Band bottom of a body-centred orthorhombic array of quantum dots with space group Ibam

A particle in the infinite continuum has H = −∇²/(4π²) + V. The cell is spanned by perpendicular vectors of lengths 1, 0.8 and 1.25, with the extra translation (1/2, 1/2, 1/2). With centres in fractional coordinates, V = −10 in balls of radius 0.12 centred at (1/8, 0.35, 0.35), (1/8, 0.35, 0.65), (1/8, 0.65, 0.15), (1/8, 0.65, 0.85), (3/8, 0.15, 0.15), (3/8, 0.15, 0.85), (3/8, 0.85, 0.35) and (3/8, 0.85, 0.65); and V = 0 elsewhere. Bound its least energy E₀.

Bounds are rounded outwards (lower ones down, upper ones up), and each term in a sum's upper bound is rounded up. Percentage widths come from the printed numbers.

The balls fill f = 16×(4π/3)×0.12³ ≈ 0.11581 of the cell. So ⟨V⟩ ≈ −1.1581, its variance is σ² ≈ 10.24, and −10 ≤ E₀ ≤ −1.15. Wave vectors are listed in the reciprocal basis, so exp(2πi G·r) is periodic for integers G = (h, j, l) with h + j + l even, and |G|² = h² + 1.5625j² + 0.64l². The ground state is periodic, and every wave but the constant has kinetic energy t = |G|² ≥ 1.64. Temple's bound fails, since 1.64 − 10 doesn't exceed ⟨V⟩. Capping all those t at 1.64 lowers H to 1.64 + V minus 1.64 times the projector on the constant. So E is a lower bound if 1.64 + V − E is positive, with harmonic mean at least 1.64. At E = −8.59 that mean is 1/(0.11581/0.23 + 0.88419/10.23) ≈ 1.695.

The Fourier coefficients are V(G) = V f F S, where F = 3(sin x − x cos x)/x³ at x = 2π|G| × radius, and S is the mean of exp(−2πi G·r) over the centres. Let w sum |V(G)|² over a set of equivalent G, so that by Parseval the w total σ². Among the first shells, it vanishes for (1, 0, 1), (0, 1, 1) and (2, 0, 0). Off the constant, H ≥ t − 10, so by the Schur complement any E below −8.36 with Σ w/(t − 10 − E) ≤ ⟨V⟩ − E is a lower bound. Try E = −8.37, with F and w calculated from unrounded values:

G | count | t | x | F | S | w | w/(t − 1.63) ≤
(0, 0, 2) | 2 | 2.56 | 1.21 | 0.862 | −0.309 | 0.190 | 0.205
(1, 1, 0) | 4 | 2.5625 | 1.21 | 0.862 | −0.416 | 0.68816 | 0.738
(1, 1, 2) | 8 | 5.1225 | 1.71 | 0.737 | 0.128 | 0.0963 | 0.028
(2, 1, 1) | 8 | 6.2025 | 1.88 | 0.689 | 0.476 | 1.152 | 0.252
(0, 2, 0) | 2 | 6.25 | 1.88 | 0.687 | −0.309 | 0.121 | 0.027

The remaining 7.993, or 78% of σ², has t ≥ 6.56 and adds at most 1.622. The total, 2.872, is under ⟨V⟩ − E ≥ 7.211, so E₀ ≥ −8.37, which beats −8.59.

In real space, cut out a ball of radius 0.173 around each dot, with a free (Neumann) wall, which can only lower the energy. These don't overlap, and H ≥ 0 between them. At E = −4.46 the radial solution sin(qr)/r has q ≈ 14.79, no node, and u′/u ≈ −11.39 at r = 0.12. The outer solution, with decay rate 13.27 and no slope at the wall, has the lower value −11.41 there. Joined, they make a positive u with Hu ≥ Eu, so E₀ ≥ −4.46, which is better than −8.37.

Now keep all waves below t = Λ, and write [g] for a function's matrix in them. Schur's bound subtracts ([V²] − [V]²)/(Λ − 10 − E) from [V]. Capping the kinetic energy at Λ replaces [V] by [1/(Λ + V − E)]⁻¹ − Λ + E, since a positive g is at least [1/g]⁻¹. Either way, E is a lower bound if t plus that matrix has no eigenvalue below E.

waves | Λ | Ritz (upper) | Schur | capped | width/(⟨V⟩ − E₀) | time
1 | 1.64 | −1.15 | −9.58 | −8.59 | 390% | 4 ms
15 | 4 | −1.46 | −8.32 | −6.81 | 281% | 6 ms
55 | 8.81 | −1.87 | −5.92 | −4.52 | 139% | 12 ms
147 | 17.6 | −2.83 | −3.84 | −3.46 | 33% | 36 ms
395 | 33.3 | −3.05 | −3.27 | −3.23 | 9.4% | 0.2 s
993 | 61.4 | −3.065 | −3.157 | −3.148 | 4.4% | 2.3 s

So −3.148 ≤ E₀ ≤ −3.065. The table's percentages take ⟨V⟩ − E₀ as 1.9069. From 147 waves on, the width falls about as Λ^−1.6. The Ritz state has kinetic energy 2.5, and 55% of its weight in the balls, which fill 12%.

Second-order perturbation theory has Σw/t ≈ 0.074 + 0.269 + 0.019 + 0.186 + 0.019, plus at most 1.219. Its energy, in [−2.95, −1.72], is provably too high.

At other strengths:

V scaled by | ⟨V⟩ | capped, one wave | E₀ from 395 waves
−1 | 1.16 | 0.16 | [0.567, 0.597]
0.25 | −0.29 | −1.25 | [−0.373, −0.366]
1 | −1.16 | −8.59 | [−3.23, −3.05]
4 | −4.63 | −38.56 | [−29.4, −27.7]